Bounding H² instead of H: six Pauli strings on two qubits

Each site has a spin ½ with Pauli matrices X, Y, Z, and a string is a product of these. Enclose the lowest eigenvalue E₀ of
  (a) H = X₂ − X₁X₂ + Y₁X₂ + X₁Z₂ + Y₁Z₂ − Z₁Y₂
  (b) H = 2X₂ − 2X₁X₂ + 2Y₁X₂ + X₁Z₂ + Y₁Z₂ + 2Z₁Y₂
  (c) H = X₂ + 3X₁X₂ − 3Y₁X₂ − X₁Z₂ + 2Y₁Z₂ − 3Z₁Y₂

Bounds, including intermediate ones, are rounded outwards (lower ones down, upper ones up). Percentages come from the rounded numbers as printed.

(a) A sum Σ aP of mutually anticommuting strings squares to Σ a², so it is at least −√(Σ a²). Splitting the terms into such groups,
  X₂ + X₁Z₂ + Y₁Z₂ ≥ −√(1 + 1 + 1) = −√3
  −X₁X₂ + Y₁X₂ ≥ −√(1 + 1) = −√2
  −Z₁Y₂ ≥ −1
and E₀ ≥ −1 − √2 − √3 ≥ −4.1463.

In H², only commuting pairs leave cross terms:
  2(X₂)(−X₁X₂) = −2X₁
  2(X₂)(Y₁X₂) = 2Y₁
  2(−X₁X₂)(Y₁Z₂) = −2Z₁Y₂
  2(−X₁X₂)(−Z₁Y₂) = 2Y₁Z₂
  2(Y₁X₂)(X₁Z₂) = −2Z₁Y₂
  2(Y₁X₂)(−Z₁Y₂) = 2X₁Z₂
  2(X₁Z₂)(−Z₁Y₂) = 2Y₁X₂
  2(Y₁Z₂)(−Z₁Y₂) = −2X₁X₂
So H² = 6 − 2X₁ + 2Y₁ − 4Z₁Y₂ + 2Y₁Z₂ + 2X₁Z₂ + 2Y₁X₂ − 2X₁X₂. Shifting H cancels Y₁Z₂, X₁Z₂, Y₁X₂ and X₁X₂: (H − 1)² = 7 − 2X₁ + 2Y₁ − 2X₂ − 2Z₁Y₂.

Grouping again,
  −2X₁ + 2Y₁ − 2Z₁Y₂ ≤ √(4 + 4 + 4) = 2√3
  −2X₂ ≤ 2
Thus (H − 1)² ≤ 9 + 2√3 and E₀ ≥ −2.5305.

Squaring once more helps. B = (H − 1)² − 7 has B² = 16 + 8X₁X₂ − 8Y₁X₂, where
  8X₁X₂ − 8Y₁X₂ ≤ √(64 + 64) = 8√2
so B ≤ 5.2263 and E₀ ≥ −2.4967.

For an upper bound, take the state (unnormalized, with Z = 1 on ↑):
  3|↑↑⟩ + (−3 − i)|↑↓⟩ + (−3 + i)|↓↑⟩ + (2 − 2i)|↓↓⟩ on sites 1 and 2, with ⟨X₂⟩ = −34/37, ⟨X₁X₂⟩ = 28/37, ⟨X₁Z₂⟩ = ⟨Y₁Z₂⟩ = −10/37, ⟨Y₁X₂⟩ = −24/37, ⟨Z₁Y₂⟩ = −14/37
This gives ⟨H⟩ = −34/37 − 28/37 − 24/37 − 10/37 − 10/37 + 14/37 = −92/37 ≤ −2.4864.

Hence −2.4967 ≤ E₀ ≤ −2.4864, a gap of 0.41% of the trial energy's depth below the spectrum's mean (at 0). Numerically (uncertified) E₀ ≈ −2.4966, so the upper bound has over 99% of the slack.

(b) Grouping the terms,
  2X₂ + 2Z₁Y₂ ≥ −√(4 + 4) = −2√2
  −2X₁X₂ + 2Y₁X₂ ≥ −√(4 + 4) = −2√2
  X₁Z₂ + Y₁Z₂ ≥ −√(1 + 1) = −√2
and E₀ ≥ −5√2 ≥ −7.0711.

The cross terms are
  2(2X₂)(−2X₁X₂) = −8X₁
  2(2X₂)(2Y₁X₂) = 8Y₁
  2(−2X₁X₂)(Y₁Z₂) = −4Z₁Y₂
  2(−2X₁X₂)(2Z₁Y₂) = −8Y₁Z₂
  2(2Y₁X₂)(X₁Z₂) = −4Z₁Y₂
  2(2Y₁X₂)(2Z₁Y₂) = −8X₁Z₂
  2(X₁Z₂)(2Z₁Y₂) = −4Y₁X₂
  2(Y₁Z₂)(2Z₁Y₂) = 4X₁X₂
So H² = 18 − 8X₁ + 8Y₁ − 8Z₁Y₂ − 8Y₁Z₂ − 8X₁Z₂ − 4Y₁X₂ + 4X₁X₂.

Grouping again,
  −8X₁ + 8Y₁ − 8Z₁Y₂ ≤ √(64 + 64 + 64) = 8√3
  4X₁X₂ − 4Y₁X₂ ≤ √(16 + 16) = 4√2
  −8X₁Z₂ − 8Y₁Z₂ ≤ √(64 + 64) = 8√2
Thus H² ≤ 18 + 12√2 + 8√3 and E₀ ≥ −6.9877.

For an upper bound, take the state:
  7|↑↑⟩ + (−4 − 6i)|↑↓⟩ + (−7 − 2i)|↓↑⟩ + (5 − 5i)|↓↓⟩ on sites 1 and 2, with ⟨X₂⟩ = −53/102, ⟨X₁X₂⟩ = 25/34, ⟨X₁Z₂⟩ = −59/102, ⟨Y₁X₂⟩ = −23/34, ⟨Y₁Z₂⟩ = −32/51, ⟨Z₁Y₂⟩ = −29/34
This gives ⟨H⟩ = 2·(−53/102) − 2·(25/34) + 2·(−23/34) − 59/102 − 32/51 + 2·(−29/34) = −691/102 ≤ −6.7745.

Hence −6.9877 ≤ E₀ ≤ −6.7745, a gap of 3.1% of the trial energy's depth below the spectrum's mean (at 0). Numerically E₀ ≈ −6.7853, so the lower bound has 95% of the slack.

(c) Grouping the terms,
  X₂ − 3Z₁Y₂ ≥ −√(1 + 9) = −√10
  3X₁X₂ − 3Y₁X₂ ≥ −√(9 + 9) = −3√2
  −X₁Z₂ + 2Y₁Z₂ ≥ −√(1 + 4) = −√5
and E₀ ≥ −3√2 − √5 − √10 ≥ −9.6410.

The cross terms are
  2(X₂)(3X₁X₂) = 6X₁
  2(X₂)(−3Y₁X₂) = −6Y₁
  2(3X₁X₂)(2Y₁Z₂) = 12Z₁Y₂
  2(3X₁X₂)(−3Z₁Y₂) = −18Y₁Z₂
  2(−3Y₁X₂)(−X₁Z₂) = −6Z₁Y₂
  2(−3Y₁X₂)(−3Z₁Y₂) = −18X₁Z₂
  2(−X₁Z₂)(−3Z₁Y₂) = −6Y₁X₂
  2(2Y₁Z₂)(−3Z₁Y₂) = −12X₁X₂
So H² = 33 + 6X₁ − 6Y₁ + 6Z₁Y₂ − 18Y₁Z₂ − 18X₁Z₂ − 6Y₁X₂ − 12X₁X₂. Shifting H cancels Y₁X₂: (H − 1)² = 34 + 6X₁ − 6Y₁ − 2X₂ + 12Z₁Y₂ − 22Y₁Z₂ − 18X₁X₂ − 16X₁Z₂.

Grouping again,
  6X₁ + 12Z₁Y₂ ≤ √(36 + 144) = 6√5
  −6Y₁ − 18X₁X₂ ≤ √(36 + 324) = 6√10
  −2X₂ − 16X₁Z₂ − 22Y₁Z₂ ≤ √(4 + 256 + 484) = 2√186
Thus (H − 1)² ≤ 34 + 6√5 + 6√10 + 2√186 and E₀ ≥ −8.6782.

For an upper bound, take the state:
  5|↑↑⟩ + (−1 + 5i)|↑↓⟩ + (−1 − 5i)|↓↑⟩ + (−4 + 2i)|↓↓⟩ on sites 1 and 2, with ⟨X₂⟩ = −22/97, ⟨X₁X₂⟩ = −88/97, ⟨X₁Z₂⟩ = −38/97, ⟨Y₁X₂⟩ = 40/97, ⟨Y₁Z₂⟩ = −86/97, ⟨Z₁Y₂⟩ = 94/97
This gives ⟨H⟩ = −22/97 + 3·(−88/97) − 3·(40/97) + 38/97 + 2·(−86/97) − 3·(94/97) = −822/97 ≤ −8.4742.

Hence −8.6782 ≤ E₀ ≤ −8.4742, a gap of 2.4% of the trial energy's depth below the spectrum's mean (at 0). Numerically E₀ ≈ −8.5059, so the lower bound has 84% of the slack.